Heat-bath dynamics of the paths of a 4-state Markov chain

A doubly infinite sequence of the letters a, b, c, d is a stationary Markov chain, whose transition matrix is [[2,1,1,0], [2,1,1,0], [1,1,0,2], [1,0,2,1]]/4. At rate 1 each site is redrawn given all the others. Bound the generator's gap Δ in equilibrium.

All bounds are rounded outwards (lower ones down, upper ones up). The percentage width comes from the printed bounds, as does the percentage after “at least”, which is rounded down.

Minus the generator is H = Σhᵢ, with projectors hᵢ = 1 − (conditional average over site i). In each context, with a dot for that site, the odds of a:b:c:d are
4:2:1:0 in a·a b·a
2:1:1:0 in a·b b·b
2:1:0:0 in a·c b·c
1:1:0:1 in c·a
1:1:0:0 in c·b
1:1:0:4 in c·c
2:0:2:1 in d·a
1:0:2:0 in d·b
1:0:0:2 in d·c
0:0:4:1 in d·d
Elsewhere its value is forced.
The moves connect all fillings of 4 or more sites, so only constants are invariant.

Path coupling gives Δ ≥ κ if a one-site difference between two copies always heals faster, by κ, than it spreads. The same update rule extends to forbidden configurations, so the copies may pass through those. The difference heals at rate 1, and spreads at the total variation by which it shifts a neighbour's law. When the site beyond is a, b, c, d, that is:
difference | left | right | worst total
a/b | 3/28, 3/28, 1/3, 4/15 | 0, 0, 0, 0 | 1/3
a/c | 1/7, 1/7, 1/3, 7/15 | 8/21, 1/4, 2/3, 1 | 22/15
a/d | 6/7, 6/7, 2/3, 2/5 | 16/35, 5/12, 2/3, 1/5 | 32/21
b/c | 1/4, 1/4, 2/3, 2/3 | 8/21, 1/4, 2/3, 1 | 5/3
b/d | 3/4, 3/4, 1, 1/3 | 16/35, 5/12, 2/3, 1/5 | 5/3
c/d | 1, 1, 1/3, 4/5 | 7/15, 2/3, 1/6, 4/5 | 9/5
So κ = 1 − 9/5 = −4/5, which fails.

On 2 free sites (in parentheses) between fixed ones, the slowest blocks of H are
a(aa,ab,ba,bb,ca,cb,cd)c (and 1 more with this spectrum): [[64,−28,−24,0,−12,0,0], [−56,98,0,−21,0,−21,0], [−48,0,88,−28,−12,0,0], [0,−42,−56,119,0,−21,0], [−48,0,−24,0,142,−14,−56], [0,−42,0,−21,−14,133,−56], [0,0,0,0,−14,−14,28]]/84, characteristic polynomial x(x − 1)²(x − 2)²(56x² − 112x + 25), eigenvalues 0, (28 − √434)/28, 1 (×2), (28 + √434)/28, 2 (×2)
c(aa,ab,ba,bb,da,dd)c: [[6,−2,−2,0,−2,0], [−4,7,0,−3,0,0], [−2,0,6,−2,−2,0], [0,−3,−4,7,0,0], [−2,0,−2,0,8,−4], [0,0,0,0,−2,2]]/6, characteristic polynomial x(x − 1)²(x − 2)(9x² − 18x + 4), eigenvalues 0, (3 − √5)/3, 1 (×2), (3 + √5)/3, 2
d(ac,cd,dc,dd)d: [[10,0,−10,0], [0,3,0,−3], [−5,0,8,−3], [0,−12,−12,24]]/15, characteristic polynomial x(x − 1)(75x² − 150x + 22), eigenvalues 0, (15 − √159)/15, 1, (15 + √159)/15

The transfer matrix on a, b, c, d is [[2,1,1,0], [2,1,1,0], [1,1,0,2], [1,0,2,1]]/4. From x(x − 1)(16x² − 3) = 0 its top eigenvalue is 1, with left vector (21, 11, 12, 8) and right (1, 1, 1, 1). So P(aa) = 21/104, P(ab) = 21/208, P(ac) = 21/208, P(ba) = 11/104, P(bb) = 11/208, P(bc) = 11/208, P(ca) = 3/52, P(cb) = 3/52, P(cd) = 3/26, P(da) = 1/26, P(dc) = 1/13, P(dd) = 1/26.

Upper bounds. A test function Σₓe^(ikx)uₓ gives Δ ≤ f/S, its Dirichlet form over its variance, per site. Below, [w] is 1 where the string w occurs and 0 elsewhere. For u = [c] − [d] at k = π, f sums probability × rate × |change|² over one direction of each move that contributes: a(c→a)a 21/832 × 4/7 × 1; a(c→a)b 21/832 × 1/2 × 1; a(c→b)a 21/832 × 2/7 × 1; a(c→b)b 21/832 × 1/4 × 1; b(c→a)a 11/832 × 4/7 × 1; b(c→a)b 11/832 × 1/2 × 1; b(c→b)a 11/832 × 2/7 × 1; b(c→b)b 11/832 × 1/4 × 1; c(d→a)a 3/104 × 1/3 × 1; c(d→a)c 3/52 × 1/6 × 1; c(d→b)a 3/104 × 1/3 × 1; c(d→b)c 3/52 × 1/6 × 1; d(c→a)a 1/52 × 2/5 × 1; d(c→a)b 1/52 × 1/3 × 1; d(d→a)a 1/104 × 2/5 × 1; d(d→a)c 1/52 × 1/3 × 1; d(d→c)a 1/104 × 2/5 × 4; d(d→c)d 1/104 × 4/5 × 4. S is the Fourier sum of the covariances at all distances. The best few distinct bounds from each length of string, with k the best multiple of π/2 or π/3 for each u:
u | mean | covariance at distance 0, 1, … | k | S | f | Δ ≤
[c] | 3/13 | 30/169, −9/169, 45/1352 | π | 66/169 | 191/2184 | 0.224
[d] | 2/13 | 22/169, 5/338, 33/1352 | 0 | 498/2197 | 47/780 | 0.266
[a] − [d] | 1/4 | 103/208, 29/208, 53/832 | 0 | 207/208 | 142/455 | 0.314
[c] − [d] | 1/13 | 64/169, −27/169, 12/169 | π | 160/169 | 373/2184 | 0.181
[cd] | 3/26 | 69/676, −9/676, 21/1352 | π | 9/52 | 3/65 | 4/15
[dc] | 1/13 | 12/169, −1/169, 9/676 | π | 20/169 | 2/39 | 13/30
Optimizing u on 2, 3, 4, 5 sites (8, 24, 72, 216 parameters, 0.1 s) gives Δ ≤ 0.138, 0.113, 0.110, 0.109 at k = π.

Lower bounds. Let εₘ be the least nonzero level of m consecutive terms with the worst fixed boundary. Terms more than 1 apart commute, so their products are ≥ 0, and ‖h‖ ≤ 1. Squaring the block and adding its translates, as Knabe did, then gives Δ ≥ (mεₘ − 1)/(m − 1), which no length below makes positive. More flexibly, a semidefinite program makes Σᵢⱼhᵢhⱼ/(m − |i − j|) − γΣhᵢ/m + Y⊗1 − 1⊗Y ≥ 0 on the block, where Y acts on the excited states of m − 1 terms, within each class of strings that they connect. Over all translates Y cancels and only distant products are missing, so H² ≥ γH and Δ ≥ γ.
m | largest matrix | εₘ ≥ | that boundary | unknowns in Y | γ | seconds
2 | 9 | 0.1593 | d…d | 27 | fails (≈ −0.65) | 0.03
3 | 27 | 0.0735 | c…d | 341 | 0.0103 | 0.1
4 | 81 | 0.0168 | a…d | 3400 | 0.0896 | 9.9
5 | 243 | 0.0204 | a…d | – | not run | 0.2

What mattered at m = 3. Each version of that inequality is limited by a worst block state (uncertified), whose products at distance 0, 1, … add up to about the best γ, in units of its energy. With Y = 0 it has 14, 50, 36% of its energy on successive terms, whereas Y forces equal shares.
version | % of its energy in the leading contexts | products by distance | γ
Y = 0 | d·d: 67, d·c: 17, c·a: 12, c·c: 2, the rest: 2 | 1.000, −1.390, ≈0 | none
no products beyond distance 1 | d·d: 99, d·c: 1, the rest: <1 | 1.000, −1.621 | none
full | d·d: 31, c·a: 21, d·c: 16, d·a: 7, the rest: 25 | 1.0000, −1.0615, 0.0719 | 0.0103

So 0.0896 ≤ Δ ≤ 0.109, a width of 18% of the upper bound. The level ε₅ ≤ 0.0205, with 1, 11, 27, 41, 20% of its energy on successive terms (averaged over its degenerate states), lies at least 77% below Δ: the ends put it inside the bulk gap.